Certified correlations of the spin-½ Heisenberg trimerized chain

Each cell n ∈ ℤ has spins aₙ, bₙ and cₙ of length ½ (ħ = 1), and

H = Σₙ [aₙ·bₙ + bₙ·cₙ + 0.5 cₙ·aₙ₊₁].

Bound the mean of O = cₙ·aₙ₊₁, averaged over n, in every ground state, and then other correlations.

Bounds, including those on probabilities, are rounded outwards (lower ones down, upper ones up). Widths and probabilities come from the printed bounds.

The spectrum of O runs from −0.75 to 0.25. A matrix-product state of bond dimension χ = 48 has energy at most U = −1.1341 per cell. A ground state of H is a trial state for H + tΣₙO, so if that operator's energy is at least L(t), then t⟨O⟩ ≥ L(t) − U.

For t = 1, that operator is the sum of the translates of

K = 0.35 a₁·b₁ + 0.65 a₂·b₂ + b₁·c₁ + 1.5 c₁·a₂.

The sectors of K begin at −1.6504 for total spin ½, −1.175 for 3/2 and 0.875 for 5/2. So ⟨O⟩ ≥ (−1.651 + 1.1341)/1 ≥ −0.517.

For t = −0.5, take

K = a₁·b₁ + b₁·c₁.

The cluster also holds a₂, which this operator leaves free but the sectors count. For total spin 0, with a₁ + b₁ of length 0 or 1, the matrix is [[−3/4, √3/4], [√3/4, −1/4]]. The sectors of K begin at −1 for total spin 0, −1 for 1 and 0.5 for 2. So ⟨O⟩ ≤ (−1 + 1.1341)/(−0.5) ≤ −0.268.

Averaged over translations, any state's density matrix on the consecutive sites a₁, b₁, c₁, a₂, b₂, c₂, a₃, b₃, c₃, a₄, b₄ (written a₁…b₄) has equal marginals on its first and last eight spins. Minimizing the energy over all such matrices, at round values of t picked with hindsight from the optimization below, gives:

t | L(t) | ⟨O⟩
−0.5 | −1.001 | ≤ −0.266
−0.2 | −1.0798 | ≤ −0.271
−0.1 | −1.1116 | ≤ −0.225
0.2 | −1.2204 | ≥ −0.432
0.5 | −1.347 | ≥ −0.426
1 | −1.592 | ≥ −0.458

With t optimized for each side, and shown rounded, the interval closes as follows. Each row rests on separate certificates, which are not printed. Widths are fractions of the operator's spectral range.

best cluster tried of each length, by L(0) | L(0) | best t (lower, upper) | ⟨O⟩ | width | time
a₁…a₂ | −1.287 | 40, −0.50 | −0.75 to −0.268 | 48% | 0.03 s
a₁…b₂ | −1.185 | 0.89, −0.50 | −0.516 to −0.268 | 25% | 0.04 s
a₁…c₂ | −1.185 | 0.89, −0.50 | −0.516 to −0.268 | 25% | 0.05 s
a₁…a₃ | −1.161 | 0.54, −0.479 | −0.472 to −0.268 | 20% | 0.06 s
a₁…b₃ | −1.159 | 0.70, −0.475 | −0.467 to −0.268 | 20% | 0.1 s
a₁…c₃ | −1.148 | 0.38, −0.316 | −0.440 to −0.278 | 16% | 0.2 s
a₁…a₄ | −1.148 | 0.36, −0.315 | −0.439 to −0.278 | 16% | 0.5 s
a₁…b₄ | −1.146 | 0.34, −0.30 | −0.422 to −0.278 | 14% | 2 s

Without any U, a₁…b₄ allows −0.75 to 0.25; with U = −0.62499 (χ = 1), −0.727 to 0.25; with U = −1.102 (χ = 2), −0.483 to −0.203; with U = −1.1299 (χ = 4), −0.433 to −0.266.

The same method bounds other means. The last two columns, from the density matrix that gives L(0) and from the trial state, are uncertified.

operator | spectral range | proved on a₁…b₄ | width | at L(0) | trial state
aₙ·bₙ | 1 | −0.555 to −0.409 | 15% | −0.485 | −0.484
cₙ·aₙ₊₁ | 1 | −0.422 to −0.278 | 14% | −0.352 | −0.334
aₙ·cₙ | 1 | 0.192 to 0.247 | 5.5% | 0.228 | 0.226
bₙ·aₙ₊₁ | 1 | 0.105 to 0.201 | 9.6% | 0.159 | 0.149
aₙ·aₙ₊₁ | 1 | −0.280 to −0.119 | 16% | −0.201 | −0.181
bₙ·bₙ₊₁ | 1 | −0.167 to −0.034 | 13% | −0.100 | −0.091
aₙ·bₙ₊₁ | 1 | 0.059 to 0.160 | 10% | 0.113 | 0.099
cₙ·aₙ₊₂ | 1 | 0.064 to 0.173 | 11% | 0.127 | 0.104
aₙ·cₙ₊₁ | 1 | −0.245 to −0.079 | 17% | −0.163 | −0.135

These averages over n have consequences. The spins aₙ and bₙ are entangled for at least some n, as −0.409 < −0.25, the limit for separable states, and form a singlet with mean probability 65.9 to 80.5%. The spins cₙ and aₙ₊₁ are entangled for at least some n, as −0.278 < −0.25, and form a singlet with mean probability 52.8 to 67.2%.